Ground-state bootstrap of two coupled Kerr oscillators and one linear mode with one- and two-photon driving

Bosonic modes a, b and c have, with no cut-off on the number of quanta,
  H = a†²a² − 0.5(a†² + a²) + b†²b² − 0.5(b†² + b²) + c†c − 0.5(c† + c) − 0.25(a†b†a + a†ab) − 0.25(a†c†a + a†ac).
Bound its lowest eigenvalue E₀ on both sides.

Bounds, including derived ones, are rounded outwards (lower ones down, upper ones up). Widths and growth factors come from the printed numbers.

Means are taken in a ground state, averaged over a → −a and complex conjugation, so they are real. The equations of motion are
  [a, H] = 2a†a² − 0.25b†a − 0.25ab − 0.25c†a − 0.25ac − a†
  [b, H] = 2b†b² − 0.25a†a − b†
  [c, H] = −0.25a†a + c − 0.5
Stationarity, ⟨[O, H]⟩ = 0, gives
  O = b: 2⟨b†b²⟩ − 0.25⟨a†a⟩ − ⟨b⟩ = 0
  O = c: −0.25⟨a†a⟩ + ⟨c⟩ − 0.5 = 0
  O = a²: 4⟨a†a³⟩ − 0.5⟨a²b⟩ − 0.5⟨b†a²⟩ − 0.5⟨a²c⟩ − 0.5⟨c†a²⟩ + 2⟨a²⟩ − 2⟨a†a⟩ − 1 = 0
  O = b²: 4⟨b†b³⟩ − 0.5⟨a†ab⟩ + 2⟨b²⟩ − 2⟨b†b⟩ − 1 = 0
  O = c²: −0.5⟨a†ac⟩ + 2⟨c²⟩ − ⟨c⟩ = 0
No operator lowers the ground energy, so ⟨O†[H, O]⟩ ≥ 0:
  O = a: −2⟨a†²a²⟩ + 0.5⟨a†ab⟩ + 0.5⟨a†ac⟩ + ⟨a²⟩ ≥ 0
  O = a†: 2⟨a†²a²⟩ − 0.5⟨a†ab⟩ − 0.5⟨a†ac⟩ − ⟨a²⟩ + 4⟨a†a⟩ − 0.5⟨b⟩ − 0.5⟨c⟩ ≥ 0
  O = b: −2⟨b†²b²⟩ + 0.25⟨a†ab⟩ + ⟨b²⟩ ≥ 0
  O = b†: 2⟨b†²b²⟩ − 0.25⟨a†ab⟩ − ⟨b²⟩ + 4⟨b†b⟩ ≥ 0
  O = a†a: 2⟨a²⟩ ≥ 0
  O = a†b: 2⟨a†²b†a²b⟩ − 2⟨a†b†²ab²⟩ + 0.25⟨a†²a²b⟩ − 0.5⟨a†b†ab²⟩ − 0.5⟨a†b†abc⟩ − ⟨b†a²b⟩ + ⟨a†ab²⟩ + 4⟨a†b†ab⟩ − 2⟨b†²b²⟩ + 0.5⟨a†ab⟩ − 0.5⟨b†b²⟩ − 0.5⟨b†bc⟩ + ⟨b²⟩ ≥ 0

For a short certificate, H equals −1.8 + v†Gv, where the positive pivots of G's Gaussian elimination show that it is a sum of squares:
  v = (b², a², c, b†b, a†a, b, b†, 1), G = [0.717, 0, 0, 0, 0, −0.107, 0, −0.396; 0, 0.56, 0, 0, 0, 0, 0, −0.5; 0, 0, 1, 0, −0.25, 0, 0, −0.5; 0, 0, 0, 0.283, 0, 0.251, −0.144, −0.361; 0, 0, −0.25, 0, 0.44, −0.207, −0.043, −0.22; −0.107, 0, 0, 0.251, −0.207, 0.3596, −0.104, −0.077; 0, 0, 0, −0.144, −0.043, −0.104, 0.0794, 0.221; −0.396, −0.5, −0.5, −0.361, −0.22, −0.077, 0.221, 1.7206], pivots ≈ 0.72, 0.56, 1.0, 0.28, 0.38, 0.0075, 0.0012, 0.023
So E₀ ≥ −1.8.

By themselves, squares O†O with O above weight 2 add nothing, since their leading terms can't cancel. They count in the rows that impose both ⟨O†O⟩ ≥ 0 and ⟨O†[H, O]⟩ ≥ 0. The weights are 1 for a and b and 2 for c. The table has the least and greatest ⟨H⟩ that the constraints allow, for all O up to a weight, from exactly checked semidefinite duals. The width between them is relative to 0.356, the best upper bound's gain over the best coherent state, whose energy is about −1.206.

constraints | free moments | lower | upper | width | seconds
squares only | 32 | −1.592 | none | — | 0.05
both, weight 2 | 39 | −1.590 | −0.658 | 2.6 | 0.1
both, weight 3 | 137 | −1.585 | −0.703 | 2.5 | 9
both, weight 4 | 341 | −1.56234946 | −1.552 | 0.029 | 68

A trial state with 18 oscillator states a mode gives E₀ ≤ −1.56234879. With constraints left out at weight 3, each bound's distance from the opposite end of the best interval, [−1.56234946, −1.56234879], grows by the factor in brackets:

restriction | lower | upper
O above weight 2 only annihilates | −1.590 (×1.2) | −0.676 (×1.0)
O above weight 2 has at most one creation operator | −1.589 (×1.2) | −0.688 (×1.0)
no O above weight 2 mixes modes | −1.586 (×1.0) | −0.699 (×1.0)
⟨O†[H, O]⟩ ≥ 0 only to weight 2, stationarity kept | −1.586 (×1.0) | −0.694 (×1.0)
⟨O†O⟩ only to weight 2 | −1.590 (×1.2) | −0.677 (×1.0)

With ⟨H⟩ at most the trial state's energy, the constraints bound other means, beside uncertified values.

mean of | certified at weight 3 | an optimum with squares only
a†a | [1.14, 1.28] | 1.24
b†b | [0.788, 0.848] | 0.85
c†c | [0.618, 0.670] | 0.66
a†²a² | [0.43, 0.64] | 0.58
a†² + a² | [1.31, 1.51] | 1.47
a†b†ab | [0.92, 1.06] | 1.05

The best coherent state, rounded to a = 0.9, b = 0.8 and c = 0.7, gives E₀ ≤ −1.201. The ratio ⟨a†²a²⟩/⟨a†a⟩² is in [0.26, 0.50], so the number distribution is narrower than Poisson's.